Bounds on the spin states of two spin-1 ions joined by a ligand at 95°

The cluster has six orbitals and eight electrons, with model parameters in eV:
- ions A and B: orbitals d₁ and d₂ at ε = −12; U = 8, J = 1
- ligand L: orbitals x and y at ε = −8; U = 4, J = 0.8
Each atom has Σ εᵢnᵢ + U Σ nᵢ↑nᵢ↓, plus Kanamori's (U − 5J/2)nᵢnⱼ − 2J Sᵢ·Sⱼ + J(c†ᵢ↑c†ᵢ↓cⱼ↓cⱼ↑ + h.c.) for each pair of its orbitals. The hopping −t Σσ (c†ᵢσ cⱼσ + h.c.) has t = 0.59 for A(d₁)–L(x); t = −0.59 for B(d₁)–L(x); t = 0.54 for A(d₁)–L(y) and B(d₁)–L(y); t = 0.1 for A(d₁)–B(d₁).

E(S) is this finite model's lowest energy with total spin S, measured from −54 eV, the rounded minimum without hopping. Which spin is lowest, and how much of the Hilbert space does a proof need?

Bounds are rounded outwards (lower ones down, upper ones up, after a tiny safety margin that can shift even round values). Unless stated otherwise, differences and percentages come from the printed numbers.

Write n(s) for an atom with n electrons and spin s. The atomic multiplets used below are
- A and B: 1(1/2) at −12; 2(1) at −19; 2(0) at −17; 3(1/2) at −17
- L: 2(1) at −14.4; 2(0) at −12.8 and −11.2; 3(1/2) at −16; 4(0) at −16

Sort the states of spin S into classes by the multiplet on each atom, merging classes that differ by a symmetry of the bond pattern. If a state's parts have lengths xₖ, then ⟨H⟩ ≥ Σ fₖxₖ² − 2Σ τₖₗxₖxₗ, where fₖ is class k's atomic energy and τₖₗ, for l < k, is the norm of the hopping between two classes. So this comparison matrix's lowest eigenvalue bounds E(S) from below. H also conserves the parity of the electron count in each of {A(d₁), L(x), L(y), B(d₁)}, A(d₂) and B(d₂), so each parity sector can have its own matrix, and E(S) is at least the least of their bounds. Numerically a lowest state lies in (even, odd, odd) for S = 0, 1 and 2. There the matrix has eight classes for S = 0, eight classes for S = 1 and three classes for S = 2. Hopping within a class lowers f by the amount shown.

class | A L B | f | τ to earlier rows, S = 0 | τ to earlier rows, S = 1 | τ to earlier rows, S = 2 | x² at the bound, S = 0 | true weight
1 | 2(1) 4(0) 2(1) | 0 | – | – | – | 0.767 | 0.808
2 | 2(1) 4(0) 2(0) | 2 | no such state | – | no such state | – | –
3 | 3(1/2) 3(1/2) 2(1) | 2 | 1.13 to 1, 0.0500 within | 1.13 to 1, 0.800 to 2, 0.100 within | 1.13 to 1, 0.100 within | 0.218 | 0.186
4 | 2(0) 4(0) 2(0) | 4 | – | no such state | no such state | 0.0002 | <10⁻⁵
5 | 3(1/2) 3(1/2) 2(0) | 4 | 0.0866 to 3, 1.13 to 4, 0.0500 within | 0.800 to 2, 0.0866 to 3, 0.0500 within | no such state | 0.002 | 0.0002
6 | 3(1/2) 2(1) 3(1/2) | 5.6 | 0.566 to 3, 0.980 to 5 | 0.980 to 3, 0.800 to 5 | 1.13 to 3 | 0.002 | 0.002
7 | 3(1/2) 2(0) 3(1/2) | 7.2 | 0.980 to 3, 0.566 to 5 | 0.980 to 3, 0.566 to 5 | no such state | 0.004 | 0.003
8 | 3(1/2) 2(0) 3(1/2) | 8.8 | 0.980 to 3, 0.566 to 5 | 0.980 to 3, 0.566 to 5 | no such state | 0.003 | 0.00005
9 | 3(1/2) 4(0) 1(1/2) | 9 | 0.173 to 1, 0.980 to 3, 0.100 to 4, 0.566 to 5 | 0.141 to 1, 0.141 to 2, 0.980 to 3, 0.566 to 5 | no such state | 0.004 | 0.0005

With their entries unrounded, the matrices' lowest eigenvalues are at least −0.61602, −0.72698 and −0.56639. Next, keep all states below a cut in f. Alone they give an upper bound. Keeping their coupling to the rest, whose own block is replaced by floors from its comparison matrix, gives a lower bound. For S = 0 the cuts keep 1, 9, 33 and 66 of 105 states. The last row is a verified diagonalization, and the others took 0.4 s in all.

method | E(0) | E(1) | E(2)
classes by charge alone | ≥ −1.10062 | ≥ −0.89252 | ≥ −0.57851
classes by multiplet | ≥ −0.64070 | ≥ −0.83607 | ≥ −0.57851
classes by multiplet and parity | ≥ −0.61602 | ≥ −0.72698 | ≥ −0.56639
cut at 1 eV | [−0.617, 0.001] | [−0.727, 0.001] | [−0.567, 0.001]
cut at 3 eV | [−0.616, −0.510] | [−0.55102, −0.51010] | [−0.54608, −0.50894]
cut at 6 eV | [−0.54729, −0.52018] | [−0.54689, −0.52903] | [−0.54608, −0.54607]
cut at 10 eV | [−0.54729, −0.54728] | [−0.54689, −0.54688] | [−0.54608, −0.54607]
all states | [−0.547288, −0.547287] | [−0.546884, −0.546883] | [−0.546079, −0.546078]

For S = 0 the multiplet bound in the sector shown misses the last row's upper end by 0.068733 eV, or 13% of |E(0)|, which measures the gain from hopping. Making the true state's couplings between classes all negative accounts for 0.1% of the unrounded slack; that part is interference around loops of classes. The ground state is a singlet, and the triplet is 0.403 to 0.405 meV higher. Given its upper bound, the rows down to the cut at 6 eV already exclude the other spins shown. Comparing the bounds by multiplet and parity with each other would wrongly favour S = 1. Successive intervals from S = 0 are in the ratio 1 : 1.99, where a Heisenberg coupling gives 1 : 2 and pure double exchange gives equal ones.

With every hopping scaled, the bound by multiplet and parity and a numerical eigenvector give these brackets.

factor | E(0) | E(1) | E(2) | width/|E(0)|
0.25 | [−0.04048, −0.03969] | [−0.0412, −0.0396] | [−0.03997, −0.03944] | 2.0%
0.5 | [−0.1608, −0.1531] | [−0.171, −0.152] | [−0.1560, −0.1522] | 5.0%
1.5 | [−1.305, −1.082] | [−1.639, −1.082] | [−1.129, −1.083] | 21%
2 | [−2.170, −1.700] | [−2.765, −1.701] | [−1.776, −1.702] | 28%